Ground-state bootstrap of a Kerr oscillator and one linear mode with two-photon driving

Bosonic modes a and b have, with no cut-off on the number of quanta,
  H = a†²a² − 2a†a − 2(a†² + a²) + b†b − 0.5(a†b + b†a).
Bound its lowest eigenvalue E₀ on both sides.

Bounds, including derived ones, are rounded outwards (lower ones down, upper ones up). Widths and growth factors come from the printed numbers, and keep two significant digits.

Means are taken in a ground state, averaged over (a, b) → (−a, −b) and complex conjugation, so they are real. The equations of motion are
  [a, H] = 2a†a² − 4a† − 2a − 0.5b
  [b, H] = −0.5a + b
Stationarity, ⟨[O, H]⟩ = 0, gives
  O = a²: 4⟨a†a³⟩ − 2⟨a²⟩ − 8⟨a†a⟩ − ⟨ab⟩ − 4 = 0
  O = a†b: −2⟨a†b†a²⟩ − 0.5⟨a†a⟩ + 4⟨ab⟩ + 3⟨b†a⟩ + 0.5⟨b†b⟩ = 0
  O = ab: 2⟨a†a²b⟩ − 0.5⟨a²⟩ − ⟨ab⟩ − 4⟨b†a⟩ − 0.5⟨b²⟩ = 0
  O = b²: −⟨ab⟩ + 2⟨b²⟩ = 0
No operator lowers the ground energy, so ⟨O†[H, O]⟩ ≥ 0:
  O = a: −2⟨a†²a²⟩ + 4⟨a²⟩ + 2⟨a†a⟩ + 0.5⟨b†a⟩ ≥ 0
  O = a†: 2⟨a†²a²⟩ − 4⟨a²⟩ + 2⟨a†a⟩ − 0.5⟨b†a⟩ − 2 ≥ 0
  O = b: 0.5⟨b†a⟩ − ⟨b†b⟩ ≥ 0
  O = b†: −0.5⟨b†a⟩ + ⟨b†b⟩ + 1 ≥ 0
  O = a†a: 8⟨a²⟩ + 0.5⟨b†a⟩ ≥ 0
  O = a†b: 2⟨a†²b†a²b⟩ + 0.5⟨a†b†a²⟩ − 4⟨b†a²b⟩ + ⟨a†b†ab⟩ − 0.5⟨b†²ab⟩ + 0.5⟨b†a⟩ − 3⟨b†b⟩ ≥ 0

For a short certificate, H equals −10.13 + Σ v†Gv, where the positive pivots of G's Gaussian elimination show that it is a sum of squares:
  v = (a², a†a, a†², 1), G = [0.50624, 0.1447, 0, −2.026; 0.1447, 0.4412, −0.1447, −1.45117; 0, −0.1447, 0.05256, 0.3154; −2.026, −1.45117, 0.3154, 10.02488], pivots ≈ 0.51, 0.40, 1.9×10⁻⁴, 0.014
    v†Gv = a†²a² − 2(a†² + a²) − 2.2509a†a + 10.13
  v = (b, a), G = [1, −0.5; −0.5, 0.2509], pivots ≈ 1.0, 9.0×10⁻⁴
    v†Gv = 0.2509a†a − 0.5(a†b + b†a) + b†b
So E₀ ≥ −10.13.

By themselves, squares O†O with O above weight 2 add nothing, since their leading terms can't cancel. They count in the rows that impose both ⟨O†O⟩ ≥ 0 and ⟨O†[H, O]⟩ ≥ 0. The weights are 1 for a and 2 for b. The table has the least and greatest ⟨H⟩ that the constraints allow, for all O up to a weight, from exactly checked semidefinite duals. The width between them is relative to 0.146, the best upper bound's gain over the best coherent state, whose energy is about −9.766.

constraints | free moments | lower | upper | width | seconds
squares only | 9 | −10.109 | none | — | 0.01
both, weight 2 | 9 | −10.109 | −3.844 | 43 | 0.04
both, weight 3 | 20 | −10.029 | −9.388 | 4.4 | 0.2
both, weight 4 | 35 | −9.91251 | −9.91149 | 0.0070 | 0.2
both, weight 5 | 58 | −9.912226 | −9.91170 | 0.0036 | 0.8
both, weight 6 | 86 | −9.912212413 | −9.912131 | 5.6×10⁻⁴ | 6

A trial state with 30 oscillator states a mode gives E₀ ≤ −9.912212411. With constraints left out at weight 4, each bound's distance from the opposite end of the best interval, [−9.912212413, −9.912212411], grows by the factor in brackets:

restriction | lower | upper
O above weight 2 only annihilates | −10.037 (×420) | −9.502 (×570)
O above weight 2 has at most one creation operator | −9.9155 (×11) | −9.9076 (×6.4)
no O above weight 2 mixes modes | −9.9156 (×11) | −9.884 (×39)
⟨O†O⟩ only to weight 3 | −9.945 (×110) | −9.863 (×68)

With ⟨H⟩ at most the trial state's energy, the constraints bound other means, beside uncertified values.

mean of | certified at weight 4 | an optimum with squares only
a†a | [3.23781, 3.23856] | 3.29
b†b | [0.8021, 0.8032] | 0.82
a†²a² | [9.7331, 9.7346] | 9.53
a†² + a² | [6.18151, 6.18252] | 6.12
a†b + b†a | [3.2156, 3.2175] | 3.29
a†b† + ab | [3.1982, 3.2007] | 3.06
a†b†ab | [2.5761, 2.5800] | not fixed

The best coherent state, rounded to a = 1.8 and b = 0.9, gives E₀ ≤ −9.752. The ratio ⟨a†²a²⟩/⟨a†a⟩² is in [0.9279, 0.9286], so the number distribution is narrower than Poisson's. The covariance of a†a and b†b is negative, in [−0.0252, −0.0170].